The octupole polarizability of a confined Coulomb centre, in three dimensions

One particle moves in the 3D continuum with H = −½∇² + V and V = 3/(1 − r)² − 3/(r(1 − r)) for r < 1, with a hard wall at r = 1. The positive function ψ = (1 − r)³ solves Hψ = Eψ with E = 0, and so is the ground state. For W = r³ P₃(cos θ), bound α = 2⟨Wψ|(H − E)⁻¹|Wψ⟩/⟨ψ|ψ⟩ from both sides, using only averages in ψ. Bounds are rounded outwards. Widths are taken from the printed bounds; other table entries, intermediate steps and diagnostics use unrounded values.

As an exception, percentages come from the printed numbers.

The density ψ² has ⟨r⁴⟩ = 3/143, ⟨r⁵⟩ = 3/286, ⟨r⁶⟩ = 4/715, ⟨r⁷⟩ = 9/2860 and ⟨r⁸⟩ = 9/4862. With u = rψ′/ψ, ⟨u²r⁴⟩ = 252/715, ⟨u²r⁵⟩ = 162/715 and ⟨u²r⁶⟩ = 108/715, and by parts ⟨2urᵏ⟩ = −(k + 3)⟨rᵏ⟩. The angular factor Y = P₃(cos θ) has mean square 1/7, and −r²∇²Y = 12Y.

For a trial response Fψ, the energy above E is ½⟨|∇F|²⟩, so Hylleraas's principle reads α ≥ ⟨4FW − |∇F|²⟩. With F = f(r)Y this is (1/7)⟨4fr³ − f′² − 12f²/r²⟩. The best multiple of r³ gives Kirkwood's α ≥ (1/7)×(8/715)²/(63/143) = 64/1576575 ≈ 4.059×10⁻⁵. Adding r⁴ gives the matrix [63/143, 36/143; 36/143, 112/715] and source v = (8/715, 9/1430), so f = 43r³/1440 − r⁴/128 and α ≥ (1/7)×(2347/8236800) = 2347/57657600 ≈ 4.0705×10⁻⁵.

From above, take any flow J that carries the induced charge, −∇·(ψ²J) = 2ψ²W. Then ⟨4FW − |∇F|²⟩ = ⟨|J|² − |J − ∇F|²⟩, so α ≤ ⟨|J|²⟩ (Thomson's principle), with no need for a gap. For J = aY r̂ + br∇Y, any a(r) fixes 12b = 2r⁴ + ra′ + (2 + 2u)a, and α ≤ (1/7)⟨a² + 12b²⟩. A purely angular flow gives α ≤ (1/21)⟨r⁸⟩ = 3/34034 ≈ 8.815×10⁻⁵. For a = cr², the bound is (1/84)[18/2431 − 2×(8/143)c + Bc²], with B = 4×(252/715) − 28×(3/143) = 588/715. At c = 10/147 it is α ≤ 643/15008994 ≈ 4.285×10⁻⁵. Two terms have B = [588/715, 348/715; 348/715, 4/13] and the source 5v, so a = 485r²/4128 − 115r³/1376 and α ≤ 4.1209×10⁻⁵.

With n terms on each side (powers 3, 4, 5, 6, … in f, and one lower in a):
n | ms | α ≥ | α ≤ | width/α
1 | 0.4 | 0.0000405 | 0.0000429 | 5.9%
2 | 0.7 | 0.00004070 | 0.00004121 | 1.2%
3 | 1 | 1601/39207168 | 1601/39207168 | 0

The bounds meet, so J = ∇F and α is exact. Kirkwood's value, 64/1576575, is 0.59% too low. Read backwards with the last row, Unsöld's α ≤ 2⟨W²⟩/Δ limits the gap Δ from E to this channel's spectrum to at most 39.15.